Hooke's atom, between two solvable couplings

Two electrons in ℝ³ have H = ½(p₁² + p₂² + r₁² + r₂²) + V in oscillator units, with V = 5/r at distance r. In atomic units that is ω = 1/25. E is the lowest level with relative angular momentum 3 (a triplet) and an unexcited centre of mass.

Bounds are rounded outwards (lower ones down, upper ones up), and λ's fraction of the way between the solvable couplings is rounded down. Relative errors come from the printed numbers.

Write the state as f(r) times the free r³ exp(−r²/4). On f, H = 6 + K + V, and means ⟨…⟩ have the weight r⁸ exp(−r²/2). Here Krᵏ = k rᵏ − k(k + 7) rᵏ⁻². With V = λ/r and ε = E − 6, f = Σcₖrᵏ needs k(k + 7)cₖ = λcₖ₋₁ + (k − 2 − ε)cₖ₋₂, with c₀ = 1.

To end at degree 1 the series needs ε = 1, and then c₁ = (1/8)λ and c₂ = −1/18 + (1/144)λ². The largest zero of c₂, λ² = 8, λ ≈ 2.82843, gives the nodeless ground state f ≈ 1 + 0.3536r.

To end at degree 2 the series needs ε = 2, and then c₁ = (1/8)λ, c₂ = −1/9 + (1/144)λ² and c₃ = −(17/2160)λ + (1/4320)λ³. The largest zero of c₃, λ² = 34, λ ≈ 5.83095, gives likewise f ≈ 1 + 0.7289r + 0.1250r².

ε(λ) is concave, being a minimum of linear functions, and λ = 5 lies at least 0.72324 of the way from 2.82843 to 5.83095, so ε ≥ 1 + 0.72324 ≥ 1.7232. The two exact states, used as trial states, give the tangents 1 + 2.17157 × 0.34300 ≤ 1.7449 and 2 − 0.83095 × 0.32368 ≤ 1.7311, whose slopes are their means of 1/r. The chord can be rescaled. Give the first problem 0.29 of the relative kinetic energy and 0.228 of the trap, and the second the rest. They use 2.82843(0.29³ × 0.228)^¼ + 5.83095(0.71³ × 0.772)^¼ ≈ 4.9999 of λ, so ε ≥ (11/2)√(0.29 × 0.228) + (13/2)√(0.71 × 0.772) − 9/2 ≥ 1.7265.

At λ = 5 itself, take ε = 1.653, the best from a scan, and stop at degree 2, working with exact coefficients and rounding only for display:
f ≈ 1 + 0.625r + 0.081778r²
(K + V − 1.653)f ≈ 0.0007639r + 0.02838r².
Both are positive, so Barta gives ε ≥ 1.653.

⟨Krᵏ⟩ = 0 and ⟨r⟩ = μ = (128/35)√(2/π) ≈ 2.917978 give ⟨r²⟩ = 9, ⟨r³⟩ = 10μ and ⟨r⁴⟩ = 99. So Barta's unrounded f has ⟨f²⟩ ≈ 13.280, mean 1.653 + 0.0761295 and variance 0.0003029. The series ends at degree 3 with one change of sign at λ ≈ 2.979, where the second level is therefore at least 3, and it rises with λ, so Temple subtracts 0.0003029/(3 − 1.7291295).

Against the estimate ε ≈ 1.72897472 from 14 powers:
method | ε | relative error
chord | ≥ 1.7232 | 0.33%
rescaled chord | ≥ 1.7265 | 0.14%
series of degree 2 | ≥ 1.653 | 4.4%
Temple | ≥ 1.728891 | 0.0048%
better tangent | ≤ 1.7311 | 0.12%
mean of Barta's f | ≤ 1.72913 | 0.0090%
Hence 7.728891 ≤ E ≤ 7.72913.